An electron in a layer with image forces and a magnetic field: Temple and Lehmann bounds

In effective atomic units, H = −½ d²/dz² + 0.25/z + 8z² acts in the 1D continuum region 0 < z < 1, with ψ = 0 on both walls. The 1/z term is the repulsion from an image charge. A magnetic field B = 4 lies in the plane of the walls, and the momentum along them centres its parabola at z = 0. Enclose E, the lowest level.

Bounds, including intermediate ones, are rounded outwards (lower ones down, upper ones up). Gaps and percentages come from the printed numbers.

If E < ρ ≤ E₂, the second level, then (H − E)(H − ρ) ≥ 0. That gives Temple's E ≥ ⟨H⟩ − variance/(ρ − ⟨H⟩) whenever ⟨H⟩ < ρ. Since 0.25/z + 8z² ≥ 1.5, and the second level without it is at least 19.73, E₂ ≥ 21.23. Rounding down, take ρ = 21.

Put z = x and write ψ = f(x). On 0 < x < 1,
  Hf = [−2x f″ + (1 + 32x³)f]/(4x).
The measure is dx, and f needs f(0) = 0 and f(1) = 0. The first three basis functions are
  f₁ = x − x²,  Hf₁ = 5/4 − (1/4)x + 8x³ − 8x⁴
  f₂ = x² − x³,  Hf₂ = −1 + (13/4)x − (1/4)x² + 8x⁴ − 8x⁵
  f₃ = x³ − x⁴,  Hf₃ = −3x + (25/4)x² − (1/4)x³ + 8x⁵ − 8x⁶
i, j | ⟨fᵢ, fⱼ⟩ | ⟨fᵢ, Hfⱼ⟩ | ⟨Hfᵢ, Hfⱼ⟩
1, 1 | 1/30 | 443/1680 | 12053/5040
1, 2 | 1/60 | 39/280 | 28817/20160
2, 2 | 1/105 | 517/5040 | 28613/15840
1, 3 | 1/105 | 433/5040 | 134093/110880
2, 3 | 1/168 | 47/630 | 369643/221760
3, 3 | 1/252 | 6709/110880 | 1288279/720720

Alone, f₁ has ⟨H⟩ = 443/56 ≈ 7.9107 and variance 9.165. Subtracting 9.165/13.09 ≈ 0.7002 gives E ≥ 7.210.
The 2×2 secular equation 336ε² − 10904ε + 64763 = 0 has roots 7.8273 and 24.626 (rounded up), so E ≤ 7.8273. Lehmann's vector, which maximizes the Temple bound, is near
  f = 8f₁ − f₂ = 8x − 9x² + x³,
  Hf = 11 − (21/4)x + (1/4)x² + 64x³ − 72x⁴ + 8x⁵,
with ⟨H⟩ = 74341/9456 ≈ 7.8618 and variance 8.542. Subtracting 8.542/13.14 ≈ 0.6501 gives E ≥ 7.211.
The 3×3 secular equation ε³ − 87.3826ε² + 1968.80ε − 10455.7 ≈ 0 has roots 7.7255, 24.568 and 55.090 (rounded up), so E ≤ 7.7255. Lehmann's vector is near
  f = 2f₁ + 3f₂ − 3f₃ = 2x + x² − 6x³ + 3x⁴,
  Hf = −1/2 + (73/4)x − (39/2)x² + (67/4)x³ + 8x⁴ − 48x⁵ + 24x⁶,
with ⟨H⟩ = 67273/8624 ≈ 7.8007 and variance 1.498. Subtracting 1.498/13.20 ≈ 0.1135 gives E ≥ 7.687.

More polynomials close the gap, which is given relative to Δ = E₂ − E ≈ 15.4:
functions | Ritz upper | Temple with Ritz's vector | Lehmann lower | gap/Δ | seconds
1 | 7.92 | 7.21 | 7.21 | 0.046 | 0.001
2 | 7.83 | 7.14 | 7.21 | 0.040 | 0.003
3 | 7.726 | 7.605 | 7.691 | 0.0023 | 0.003
4 | 7.7159 | 7.7032 | 7.7101 | 3.8e-4 | 0.005
6 | 7.7153136 | 7.7152925 | 7.7153051 | 5.5e-7 | 0.007
8 | 7.7153132505 | 7.7153132310 | 7.7153132439 | 4.3e-10 | 0.01

The lower bound that each floor gives, with three functions (the last is min Hψ/ψ for a polynomial with one node):
floor | ρ | Lehmann
potential's minimum | 21.23 | 7.6937
local energy | 23.1 | 7.7070
At ρ = 21, raising the lower bound from 7.691 to 7.7153132439 closes 69% of the 3-function gap.

The lowest level of H + gz is concave in g, with slope ⟨z⟩. Local-energy bounds put it above 7.762665 at g = 0.1, above 7.667920 at g = −0.1 and below 7.715314 at g = 0. The two chords give 0.47351 ≤ ⟨z⟩ ≤ 0.47394.